A dilute three-dimensional Bose gas with four repulsive steps

Spinless bosons fill space, with ħ = mass = 1 and a pair potential v(r) that is 25 up to r = 0.1, 16 up to r = 0.3, 2.25 up to r = 0.9, 1 up to r = 1 and 0 beyond. We bound the ground-state energy per particle, e, in the thermodynamic limit, at the densities n = 0.0001, n = 5×10⁻⁷, n = 5×10⁻¹¹ and n = 5×10⁻¹⁴.

Bounds on e are rounded outwards (lower ones down, upper ones up), and the gaps between them come from the printed numbers. Each k² is rounded down.

Solve ∇²f = vf outwards, with sinh(κr)/r and cosh(κr)/r, κ = √v: κ = 5 gives f′/f = 0.8198 at r = 0.1, κ = 4 gives f′/f = 1.486 at r = 0.3, κ = 1.5 gives f′/f = 0.6741 at r = 0.9 and κ = 1 gives f′/f = 0.6002 at r = 1. Matching 1 − a/r gives the scattering length a = 0.6002/1.6002 = 0.3751. Energies marked * are in units of the dilute limit, 2πna. The mean field would give e* ≤ 2.037.

Dyson's lemma. If −∇²f + vf = k²f has f > 0 and f′ ≥ 0 up to R, then integrating along rays in the other particles' Voronoi cells gives H ≥ k²X/2, where X counts the particles with a neighbour within R. The others form a packing, so their share is at most √2/(nR³) (Hales), and e ≥ k²(1 − share)/2.

From above, take such an f with f′(b) just above 0, scaled to 1 from b on. Its product over pairs has e = (n/2)∫g(v − ½∇²ln f) (Jackson–Feenberg). The bracket is nonnegative, and as f ≤ 1 the pair distribution obeys g ≤ f²/(1 − h)², with h = n∫(1 − f²). So e ≤ e₂/(1 − h)², where e₂ = (n/2)∫(f′² + vf²).

Quantity | n = 0.0001 | n = 5×10⁻⁷ | n = 5×10⁻¹¹ | n = 5×10⁻¹⁴
na³ | 5.28×10⁻⁶ | 2.64×10⁻⁸ | 2.64×10⁻¹² | 2.64×10⁻¹⁵
R | 30 | 180 | 4100 | 41000
k² | 0.0000426 | 1.93×10⁻⁷ | 1.63×10⁻¹¹ | 1.63×10⁻¹⁴
packed share | 0.524 | 0.485 | 0.4104 | 0.4104
e* ≥ | 0.0430 | 0.0421 | 0.0407 | 0.0407
b | 10 | 60 | 1500 | 15000
h | 0.00962 | 0.00170 | 0.000106 | 0.0000106
e₂* | 1.0467 | 1.0075 | 1.0003 | 1.0000
e* ≤ | 1.0672 | 1.0110 | 1.0006 | 1.0001

Cells (Lieb–Yngvason). In Neumann cells of side ℓ, keep a share η of the kinetic energy, with gap Δ = ηπ²/(2ℓ²), and turn the rest into UX, with U = (1 − η)k²/2. In the constant state |0⟩ of p particles, let q be the chance that a pair is within R, and q₀ ≤ 1 its value without walls. Then ⟨X⟩ ≥ x = p(q/q₀)(1 − (1 − q₀)^(p−1)), and counting pairs gives ⟨X²⟩/⟨X⟩ ≤ w = min(p, p(p − 1)q[2 + (p − 2)(4q₀ + (p − 3)q)]/x). Since X ≥ X|0⟩⟨0|X/⟨X⟩, the cell's energy Eₚ is at least the smaller root of E² − (Δ + Uw)E + ΔUx, and E₁ = 0. If Eₚ ≥ μp − c up to a p at which Eₚ ≥ μp, superadditivity extends that to all p, and e ≥ μ − c/(nℓ³). The tables show a few p, and their x, w and Eₚ* use unrounded inputs.

n = 0.0001: ℓ = 27, R = 12, k² = 0.000689 and η = 0.26 give Δ* = 7.47, U* = 1.08 and q = 0.2103. Take μ* = 0.3501.
p | 2 | 4 | 6
x | 0.4207 | 1.710 | 3.085
w | 2.000 | 4.000 | 6.000
Eₚ* | 0.3668 | 1.318 | 2.102
Eₚ* − μ*p | −0.3334 | −0.0824 | 0.0014
The worst of all p ≤ 6 is p = 1, so e* ≥ 0.3501 − 0.3501/1.9683, which certifies 0.172.

n = 5×10⁻⁷: ℓ = 200, R = 52, k² = 0.0000081 and η = 0.26 give Δ* = 27.2, U* = 2.54 and q = 0.05394. Take μ* = 0.5924.
p | 2 | 4 | 11 | 17
x | 0.1079 | 0.6008 | 4.308 | 8.791
w | 2.000 | 2.906 | 11.00 | 17.00
Eₚ* | 0.2329 | 1.247 | 6.071 | 10.08
Eₚ* − μ*p | −0.9519 | −1.1226 | −0.4454 | 0.0092
The worst of all p ≤ 17 is p = 4, so e* ≥ 0.5924 − 1.1226/4, which certifies 0.311.

n = 5×10⁻¹¹: ℓ = 6600, R = 810, k² = 2.11×10⁻⁹ and η = 0.14 give Δ* = 135, U* = 7.70 and q = 0.006718. Take μ* = 1.154.
p | 2 | 7 | 15 | 29 | 42
x | 0.01344 | 0.2767 | 1.342 | 4.921 | 9.945
w | 2.000 | 2.334 | 3.628 | 8.371 | 15.96
Eₚ* | 0.09289 | 1.904 | 9.062 | 30.21 | 49.57
Eₚ* − μ*p | −2.21511 | −6.174 | −8.248 | −3.256 | 1.102
The worst of all p ≤ 42 is p = 15, so e* ≥ 1.154 − 8.248/14.3748, which certifies 0.580.

n = 5×10⁻¹⁴: ℓ = 86000, R = 6900, k² = 3.42×10⁻¹² and η = 0.078 give Δ* = 442, U* = 13.4 and q = 0.001973. Take μ* = 1.443.
p | 2 | 16 | 32 | 71 | 110
x | 0.003947 | 0.4665 | 1.895 | 9.110 | 21.10
w | 2.000 | 2.518 | 4.107 | 12.76 | 28.87
Eₚ* | 0.04980 | 5.872 | 23.68 | 106.4 | 197.9
Eₚ* − μ*p | −2.8362 | −17.216 | −22.496 | 3.947 | 39.17
The worst of all p ≤ 110 is p = 32, so e* ≥ 1.443 − 22.496/31.8028, which certifies 0.735.

Result | n = 0.0001 | n = 5×10⁻⁷ | n = 5×10⁻¹¹ | n = 5×10⁻¹⁴
e* ≥, cells reoptimized for Temple's Ux(Δ − Uw)/(Δ − Ux) | 0.161 | 0.275 | 0.569 | 0.731
best gap/upper bound | 84% | 69% | 42% | 27%